Blume–Emery–Griffiths model on the NbO net, with J₁, J₂, K₁, h and D

The infinite NbO net consists of the integer points (x, y, z) with one or two odd coordinates, with metric R² = x² + y² + z². Each site has a spin S = 0 or ±1, and H = Σ J SᵢSⱼ + Σ K Sᵢ²Sⱼ² + Σ D Sᵢ² − Σ h Sᵢ, counting each pair once, with couplings labelled by symmetry class.

class | R² | example | pairs per site
1 | 1 | (1,0,0) to (1,1,0) | 2
2 | 2 | (1,0,0) to (0,1,0) | 4

Bound the ground-state energy per site, E₀, for (J₁, J₂, K₁, h, D) = (3, −1, 2, 1, 3), (−4, 1, 4, 16, 10), (−5, 3, 4, 10, 10) and (−5, 2, −2, 1, 1).

With spatial averages M = ⟨S⟩, Q = ⟨S²⟩, C = ⟨SᵢSⱼ⟩ and X = ⟨Sᵢ²Sⱼ²⟩, the energy per site is E = 2J₁C₁ + 4J₂C₂ + 2K₁X₁ − hM + DQ. An inequality that holds in every state of a small cluster can be averaged over all the cluster's symmetry images. That makes it a linear constraint on these moments in any configuration, periodic or not. Below, a, b, c, … are the values on a cluster's sites, in order, and brackets give the classes of their pairs. Each step adds a constraint that the last optimum violates, and minimizes E again. The steps were picked from a wider search, with the final certificate known.

For (3, −1, 2, 1, 3), E = −M + 3Q + 6C₁ − 4C₂ + 4X₁. Term by term, E ≥ −11 at the moments (M, Q, C₁, C₂, X₁) = (1, 0, −1, 1, 0).
On the site a (1,0,0), the integer N = a has ⟨N⟩ = M and ⟨N²⟩ = Q, so N(N−1) ≥ 0 gives L₁ = −M + Q ≥ 0. It was −1 at the last optimum; now linear programming gives E ≥ −10 at (0, 0, −1, 1, 0).
On (1,0,0), (0,1,0) [in class 2], (a−b)(a−b−1) ≥ 0 gives L₂ = Q − C₂ ≥ 0. It was −1; now E ≥ −8 at (1, 1, −1, 1, 0).
On (1,0,0), (1,1,0) [in class 1], (a+b)(a+b−1) ≥ 0 gives L₃ = −M + Q + C₁ ≥ 0. It was −1; now E ≥ −7 at (0, 1, −1, 1, 0).
On the sites of L₃, ab + a²b² ≥ 0 in all 3² states, so L₄ = C₁ + X₁ ≥ 0. It was −1; now E ≥ −3 at (0, 1, −1, 1, 1).
The certificate is E + 3 = 2L₂ + L₃ + 4L₄ + (1 + C₁) + 2(1 − C₂), in which no term is negative. From above, a search of periodic cells suggests S = −1 where x + y + z ≡ 0 mod 2; otherwise S = +1 (6-site cell). Per cell SᵢSⱼ sums to −12 over 12 and 24 over 24 pairs, which matches the optimum, so E₀ = −3.
Relative to the ordering energy (a uniformly random configuration’s energy minus this one’s), 34/9 + 3 = 61/9, the gap went 118%, 103%, 74%, 59%, 0, and dropping one constraint reopens it to 30% (L₂), 15% (L₃) or 59% (L₄). For general couplings the multipliers are D − h on L₂, h on L₃, 2K₁ on L₄, 2J₁ − 2K₁ − h on (1 + C₁) and h − 4J₂ − D on (1 − C₂). Varying D alone, the proof holds for 1 ≤ D ≤ 5.

For (−4, 1, 4, 16, 10), E = −16M + 10Q − 8C₁ + 4C₂ + 8X₁. With L₁ to L₄, E ≥ −18 at (1, 1, 1, −1, 0).
On the sites of L₂, (a+b−1)(a+b−2) ≥ 0 gives L₅ = 1 − 3M + Q + C₂ ≥ 0. It was −2; now E ≥ −12 at (0, 0, 1, −1, 0).
On the sites of L₃, (a−b)(a−b−1) ≥ 0 gives L₆ = Q − C₁ ≥ 0. It was −1; now E ≥ −10 at (1, 1, 1, 1, 0).
On the sites of L₃, −ab + a²b² ≥ 0 in all 3² states, so L₇ = −C₁ + X₁ ≥ 0. It was −1; now E ≥ −4 at (0, 0, 0, −1, 0).
On the sites of L₂, (a+b)(a+b−1) ≥ 0 gives L₈ = −M + Q + C₂ ≥ 0. It was −1; now E ≥ −3 at (1/2, 1/2, 1/2, 0, 1/2).
On the equilateral triangle a (1,0,0), b (0,1,0), c (0,0,1) [all pairs in class 2], (a+b+c−1)(a+b+c−2) ≥ 0 gives L₉ = 2 − 9M + 3Q + 6C₂ ≥ 0. It was −1; now E ≥ −8/3 at (2/3, 2/3, 2/3, 1/3, 2/3).
The certificate is E + 8/3 = 7L₁ + 2L₅ + 8L₇ + (1/3)L₉. Take S = 0 where x + y ≡ 0 mod 2; otherwise S = +1 (3-site cell). Per cell SᵢSⱼ sums to 2 over 6 and 4 over 12 pairs, and the moments are (2/3, 2/3, 1/3, 1/3, 1/3), so E₀ = −8/3.
Relative to the ordering energy, 92/9 + 8/3 = 116/9, the gap went 119%, 72%, 57%, 10%, 2.6%, 0, and dropping one constraint reopens it to 12% (L₁), 5.2% (L₅), 57% (L₇) or 2.6% (L₉).

For (−5, 3, 4, 10, 10), E = −10M + 10Q − 10C₁ + 12C₂ + 8X₁. With L₁ to L₉, E ≥ −11/3 at (−1/6, 5/6, 5/6, −1, 5/6).
On the sites of L₉, (a+b+c)(a+b+c−1) ≥ 0 gives L₁₀ = −M + Q + 2C₂ ≥ 0. It was −1; now E ≥ −2/3 at (1/3, 1/3, 1/3, 0, 1/3).
On (1,0,0), (0,1,0), (1,1,0) [ac, bc in class 1; ab in 2], (a+b−c)(a+b−c−1) ≥ 0 gives L₁₁ = −M + 3Q − 4C₁ + 2C₂ ≥ 0. It was −2/3; now E ≥ −1/3 at (1/3, 1/3, 1/6, 0, 1/6).
The certificate is E + 1/3 = 3L₁ + 8L₇ + (1/6)L₉ + 5L₁₀ + (1/2)L₁₁. Take S = +1 at (0,0,1), (0,1,1); otherwise S = 0, with periods (2,0,0), (0,2,0), (0,0,2) (6-site cell). Per cell SᵢSⱼ sums to 2 over 12 and 0 over 24 pairs, which matches the optimum, so E₀ = −1/3.
Relative to the ordering energy, 92/9 + 1/3 = 95/9, the gap went 32%, 3.2%, 0, and dropping one constraint reopens it to 19% (L₇), 1.6% (L₉), 19% (L₁₀) or 3.2% (L₁₁). Dropping just L₁ costs nothing. As C₂ = −(1/2)L₁ + (1/2)L₁₀, any configuration within ε of E₀ has −(1/6)ε ≤ C₂ ≤ (1/10)ε.

For (−5, 2, −2, 1, 1), E = −M + Q − 10C₁ + 8C₂ − 4X₁. With L₁ to L₁₁, E ≥ −15 at (−1, 1, 1/2, −1, 1).
On the sites of L₉, (a+b+c)(a+b+c+1) ≥ 0 gives L₁₂ = M + Q + 2C₂ ≥ 0. It was −2; now E ≥ −12 at (0, 1, 1/2, −1/2, 1).
On the sites of L₁₁, a² + b² + 2c² + 2ab − 2ac − 2bc − a²c² − b²c² ≥ 0 in all 3³ states, so L₁₃ = 2Q − 2C₁ + C₂ − X₁ ≥ 0. It was −1/2; now E ≥ −10 at (0, 1, 1/2, −1/2, 1/2).
On the sites of L₃, −a² − b² + a²b² ≥ −1 in all 3² states, so L₁₄ = 1 − 2Q + X₁ ≥ 0. It was −1/2; now E ≥ −19/2 at (0, 1, 1/4, −1/2, 1).
On the sites of L₉, ab + ac + bc ≥ −1 in all 3³ states, so L₁₅ = 1 + 3C₂ ≥ 0. It was −1/2; now E ≥ −28/3 at (1/3, 1, 1/3, −1/3, 1).
The certificate is E + 28/3 = L₁₀ + 5L₁₃ + L₁₄ + (1/3)L₁₅ + 8(1 − Q). Take S = −1 at (0,0,1), (0,1,1); otherwise S = +1, with periods (2,0,0), (0,2,0), (0,0,2) (6-site cell). Per cell SᵢSⱼ sums to 4 over 12 and −8 over 24 pairs, which matches the optimum, so E₀ = −28/3.
Relative to the ordering energy, −10/9 + 28/3 = 74/9, the gap went 69%, 32%, 8.1%, 2.0%, 0, and dropping one constraint reopens it to 32% (L₁₃), 4.1% (L₁₄) or 2.0% (L₁₅). Dropping just L₁₀ costs nothing. For general couplings the multipliers are h on L₁₀, −J₁ on L₁₃, 2K₁ − J₁ on L₁₄, (J₁ + 4J₂ − 2h)/3 on L₁₅ and h − 4K₁ − D on (1 − Q). Varying h alone, the proof holds for 0 ≤ h ≤ 3/2.

The searches whose results were kept took 0.2 s.